An atom without the Pauli principle: 9 bosons around a charge 18

In atomic units and in the continuum, nine bosons of unit mass around a fixed charge 18 have H = Σ (pᵢ²/2 − 18/rᵢ) + Σ 1/rᵢⱼ, with 36 pairs. Bound the lowest energy E.

Final and intermediate bounds are rounded outwards (lower ones down, upper ones up), with their coefficients rounded in the safe direction. Gaps and percentages come from the printed numbers.

1. No repulsion. All 9 can be in 1s, so E ≥ −9·18²/2 = −1458.

2. Pair projections. Let Pᵢ project particle i on e^(−18r), outside which its energy is at least −81/2. Two particles in e^(−18r) have ⟨r₁₂⟩ = 35/288, so by Cauchy–Schwarz 1/rᵢⱼ ≥ (288/35)PᵢPⱼ. With n = Σ Pᵢ,
H ≥ −729/2 − 243n/2 + (144/35)n(n − 1).
Raising n lowers this while n < 945/64, so the worst n is 9: E ≥ −729/2 − 2187/2 + 10368/35 = −40662/35 ≥ −1161.8.

3. Hulthén screening. With v = δ/(e^(δr) − 1), 9 bosons in the potential −18v have at least S = −(9/2)(18 − δ/2)² = −1458 + 81δ − 9δ²/8. A cloud with potential Q(1/r − v) turns p²/2 − 18/r into Q/18 of the screened operator plus 1 − Q/18 of the bare one, and each is filled separately. The kernel w = 1/r − v has a positive Fourier transform (Mathieu's inequality), and w(0) = δ/2. So the w-energy of 9 unit charges and a central −Q, self-energies included, isn't negative: Σ 1/rᵢⱼ ≥ QΣ w(rᵢ) − (9 + Q²)δ/4. Here and below, the rows show the best Q from a scan of integers, and a few others.
Q = 4: E ≥ (2/9)S − (7/9)·1458 − (9/4 + 16/4)δ ≥ −1458 + 11.75δ − 0.25δ², at least −1320 for δ = 24.
Q = 6: E ≥ (1/3)S − (2/3)·1458 − (9/4 + 36/4)δ ≥ −1458 + 15.75δ − 0.375δ², at least −1292.7 for δ = 21.
Q = 9: E ≥ (1/2)S − (1/2)·1458 − (9/4 + 81/4)δ ≥ −1458 + 18δ − 0.5625δ², at least −1314 for δ = 16.

4. Onsager's inequality with a fitted potential. The kernel (1 − e^(−μr))/r < 1/r is positive definite, and completing its square about a potential u(r)/r with u(0) = 0 gives Σ 1/rᵢⱼ ≥ Σ u(rᵢ)/rᵢ − ½∫(u′² + u″²/μ²)dr − 9μ/2. Choose a positive orbital φ with the cusp 18, and read off the Φ = u/r that makes it the ground state of p²/2 − 18/r + Φ. The rows are at and near φ's optimized power.
For φ = y^0.3·e^(−15.3r) with y = 1/(1 + 9r), the level is −117.045 and Φ = 65.61y + 15.795y². Then u′ = 49.815y² + 31.59y³, u″ = −9(99.63y³ + 94.77y⁴) and dr = −dy/(9y²), so
∫u′² = (49.815²/3 + 49.815·15.795 + 0.8·15.795²)/9 ≤ 201.6, ∫u″² = 9·(0.8·49.815² + 4·49.815·15.795 + 36·15.795²/7) ≤ 57750,
and μ = 23 gives E ≥ −9·117.045 − 201.6/2 − 57750/(2·23²) − 103.5 ≥ −1312.3.
For φ = y^0.7·e^(−14.01r) with y = 1/(1 + 5.7r), the level is −98.14005 and Φ = 78.6429y + 19.33155y². Then u′ = 59.31135y² + 38.6631y³, u″ = −5.7(118.6227y³ + 115.9893y⁴) and dr = −dy/(5.7y²), so
∫u′² = (59.31135²/3 + 59.31135·19.33155 + 0.8·19.33155²)/5.7 ≤ 459.4, ∫u″² = 5.7·(0.8·59.31135² + 4·59.31135·19.33155 + 36·19.33155²/7) ≤ 53140,
and μ = 23 gives E ≥ −9·98.14005 − 459.4/2 − 53140/(2·23²) − 103.5 ≥ −1266.7.
For φ = y·e^(−13.6r) with y = 1/(1 + 4.4r), the level is −92.48 and Φ = 79.2y + 19.36y². Then u′ = 59.84y² + 38.72y³, u″ = −4.4(119.68y³ + 116.16y⁴) and dr = −dy/(4.4y²), so
∫u′² = (59.84²/3 + 59.84·19.36 + 0.8·19.36²)/4.4 ≤ 602.8, ∫u″² = 4.4·(0.8·59.84² + 4·59.84·19.36 + 36·19.36²/7) ≤ 41480,
and μ = 20 gives E ≥ −9·92.48 − 602.8/2 − 41480/(2·20²) − 90 ≥ −1275.6.

5. A trial state. All 9 in e^(−ζr), where ⟨1/r₁₂⟩ = 5ζ/8, have ⟨H⟩ = 9ζ²/2 − 162ζ + 45ζ/2. At ζ = 31/2, E ≤ −9·(31/2)²/2 = −8649/8 ≤ −1081.1.

Result: −1161.8 ≤ E ≤ −1081.1. Relative to the trial energy's rise above step 1, 376.9, the gaps are 21.4% (pair projections), 56.1% (Onsager, Hulthén cloud) and 49.2% (Onsager, fitted orbital). The best product state has −1085.1 (uncertified), 76.7 above the lower bound and 4 below the upper. For the power 0.7, the terms in μ come to about 153.7, or 82.8% of that bound's gap of 185.6.

Second case. Nine bosons of unit mass around a fixed charge 27 have H = Σ (pᵢ²/2 − 27/rᵢ) + Σ 1/rᵢⱼ, with 36 pairs.

1. No repulsion. All 9 can be in 1s, so E ≥ −9·27²/2 = −3280.5.

2. Pair projections. Let Pᵢ project particle i on e^(−27r), outside which its energy is at least −729/8. Two particles in e^(−27r) have ⟨r₁₂⟩ = 35/432, so by Cauchy–Schwarz 1/rᵢⱼ ≥ (432/35)PᵢPⱼ. With n = Σ Pᵢ,
H ≥ −6561/8 − 2187n/8 + (216/35)n(n − 1).
Raising n lowers this while n < 2835/128, so the worst n is 9: E ≥ −6561/8 − 19683/8 + 15552/35 = −198531/70 ≥ −2836.2.

3. Hulthén screening. With v = δ/(e^(δr) − 1), 9 bosons in the potential −27v have at least S = −(9/2)(27 − δ/2)² = −6561/2 + 243δ/2 − 9δ²/8.
Q = 4: E ≥ (4/27)S − (23/27)·3280.5 − (9/4 + 16/4)δ ≥ −3280.5 + 11.75δ − 0.1667δ², at least −3073.5 for δ = 35.
Q = 6: E ≥ (2/9)S − (7/9)·3280.5 − (9/4 + 36/4)δ ≥ −3280.5 + 15.75δ − 0.25δ², at least −3032.5 for δ = 32.
Q = 9: E ≥ (1/3)S − (2/3)·3280.5 − (9/4 + 81/4)δ ≥ −3280.5 + 18δ − 0.375δ², at least −3064.5 for δ = 24.

4. Onsager's inequality with a fitted potential. The kernel (1 − e^(−μr))/r < 1/r is positive definite, and completing its square about a potential u(r)/r with u(0) = 0 gives Σ 1/rᵢⱼ ≥ Σ u(rᵢ)/rᵢ − ½∫(u′² + u″²/μ²)dr − 9μ/2.
For φ = y^0.2·e^(−24.2r) with y = 1/(1 + 14r), the level is −292.82 and Φ = 106.96y + 23.52y². Then u′ = 83.44y² + 47.04y³, u″ = −14(166.88y³ + 141.12y⁴) and dr = −dy/(14y²), so
∫u′² = (83.44²/3 + 83.44·23.52 + 0.8·23.52²)/14 ≤ 337.6, ∫u″² = 14·(0.8·83.44² + 4·83.44·23.52 + 36·23.52²/7) ≤ 227800,
and μ = 40 gives E ≥ −9·292.82 − 337.6/2 − 227800/(2·40²) − 180 ≥ −3055.4.
For φ = y^0.45·e^(−22.95r) with y = 1/(1 + 9r), the level is −263.35125 and Φ = 129.3975y + 26.42625y². Then u′ = 102.97125y² + 52.8525y³, u″ = −9(205.9425y³ + 158.5575y⁴) and dr = −dy/(9y²), so
∫u′² = (102.97125²/3 + 102.97125·26.42625 + 0.8·26.42625²)/9 ≤ 757.2, ∫u″² = 9·(0.8·102.97125² + 4·102.97125·26.42625 + 36·26.42625²/7) ≤ 206700,
and μ = 36 gives E ≥ −9·263.35125 − 757.2/2 − 206700/(2·36²) − 162 ≥ −2990.6.
For φ = y^0.9·e^(−22.5r) with y = 1/(1 + 5r), the level is −253.125 and Φ = 123.75y + 21.375y². Then u′ = 102.375y² + 42.75y³, u″ = −5(204.75y³ + 128.25y⁴) and dr = −dy/(5y²), so
∫u′² = (102.375²/3 + 102.375·21.375 + 0.8·21.375²)/5 ≤ 1210, ∫u″² = 5·(0.8·102.375² + 4·102.375·21.375 + 36·21.375²/7) ≤ 97440,
and μ = 30 gives E ≥ −9·253.125 − 1210/2 − 97440/(2·30²) − 135 ≥ −3072.3.

5. A trial state. All 9 in e^(−ζr), where ⟨1/r₁₂⟩ = 5ζ/8, have ⟨H⟩ = 9ζ²/2 − 243ζ + 45ζ/2. At ζ = 49/2, E ≤ −9·(49/2)²/2 = −21609/8 ≤ −2701.1.

Result: −2836.2 ≤ E ≤ −2701.1. Relative to the trial energy's rise above step 1, 579.4, the gaps are 23.3% (pair projections), 57.2% (Onsager, Hulthén cloud) and 50.0% (Onsager, fitted orbital). The best product state has −2705.1 (uncertified). For the power 0.45, the terms in μ come to about 241.7, or 83.5% of that bound's gap of 289.5.

Third case. Nine bosons of unit mass around a fixed charge 54 have H = Σ (pᵢ²/2 − 54/rᵢ) + Σ 1/rᵢⱼ, with 36 pairs.

1. No repulsion. All 9 can be in 1s, so E ≥ −9·54²/2 = −13122.

2. Pair projections. Let Pᵢ project particle i on e^(−54r), outside which its energy is at least −729/2. Two particles in e^(−54r) have ⟨r₁₂⟩ = 35/864, so by Cauchy–Schwarz 1/rᵢⱼ ≥ (864/35)PᵢPⱼ. With n = Σ Pᵢ,
H ≥ −6561/2 − 2187n/2 + (432/35)n(n − 1).
Raising n lowers this while n < 2835/64, so the worst n is 9: E ≥ −6561/2 − 19683/2 + 31104/35 = −428166/35 ≥ −12234.

3. Hulthén screening. With v = δ/(e^(δr) − 1), 9 bosons in the potential −54v have at least S = −(9/2)(54 − δ/2)² = −13122 + 243δ − 9δ²/8.
Q = 4: E ≥ (2/27)S − (25/27)·13122 − (9/4 + 16/4)δ ≥ −13122 + 11.75δ − 0.08334δ², at least −12708 for δ = 70.
Q = 6: E ≥ (1/9)S − (8/9)·13122 − (9/4 + 36/4)δ ≥ −13122 + 15.75δ − 0.125δ², at least −12626 for δ = 63.
Q = 9: E ≥ (1/6)S − (5/6)·13122 − (9/4 + 81/4)δ ≥ −13122 + 18δ − 0.1875δ², at least −12690 for δ = 48.

4. Onsager's inequality with a fitted potential. The kernel (1 − e^(−μr))/r < 1/r is positive definite, and completing its square about a potential u(r)/r with u(0) = 0 gives Σ 1/rᵢⱼ ≥ Σ u(rᵢ)/rᵢ − ½∫(u′² + u″²/μ²)dr − 9μ/2.
For φ = y^0.1·e^(−51.2r) with y = 1/(1 + 28r), the level is −1310.72 and Φ = 221.76y + 43.12y². Then u′ = 178.64y² + 86.24y³, u″ = −28(357.28y³ + 258.72y⁴) and dr = −dy/(28y²), so
∫u′² = (178.64²/3 + 178.64·43.12 + 0.8·43.12²)/28 ≤ 708.2, ∫u″² = 28·(0.8·178.64² + 4·178.64·43.12 + 36·43.12²/7) ≤ 1846000,
and μ = 70 gives E ≥ −9·1310.72 − 708.2/2 − 1846000/(2·70²) − 315 ≥ −12654.
For φ = y^0.2·e^(−50r) with y = 1/(1 + 20r), the level is −1250 and Φ = 280y + 48y². Then u′ = 232y² + 96y³, u″ = −20(464y³ + 288y⁴) and dr = −dy/(20y²), so
∫u′² = (232²/3 + 232·48 + 0.8·48²)/20 ≤ 1547, ∫u″² = 20·(0.8·232² + 4·232·48 + 36·48²/7) ≤ 1990000,
and μ = 80 gives E ≥ −9·1250 − 1547/2 − 1990000/(2·80²) − 360 ≥ −12539.
For φ = y^0.4·e^(−50r) with y = 1/(1 + 10r), the level is −1250 and Φ = 240y + 28y². Then u′ = 212y² + 56y³, u″ = −10(424y³ + 168y⁴) and dr = −dy/(10y²), so
∫u′² = (212²/3 + 212·28 + 0.8·28²)/10 ≤ 2155, ∫u″² = 10·(0.8·212² + 4·212·28 + 36·28²/7) ≤ 637400,
and μ = 50 gives E ≥ −9·1250 − 2155/2 − 637400/(2·50²) − 225 ≥ −12680.

5. A trial state. All 9 in e^(−ζr), where ⟨1/r₁₂⟩ = 5ζ/8, have ⟨H⟩ = 9ζ²/2 − 486ζ + 45ζ/2. At ζ = 103/2, E ≤ −9·(103/2)²/2 = −95481/8 ≤ −11935.

Result: −12234 ≤ E ≤ −11935. Relative to the trial energy's rise above step 1, 1187, the gaps are 25.2% (pair projections), 58.2% (Onsager, Hulthén cloud) and 50.9% (Onsager, fitted orbital). The best product state has −11939 (uncertified). For the power 0.2, the terms in μ come to about 515, or 85.3% of that bound's gap of 604.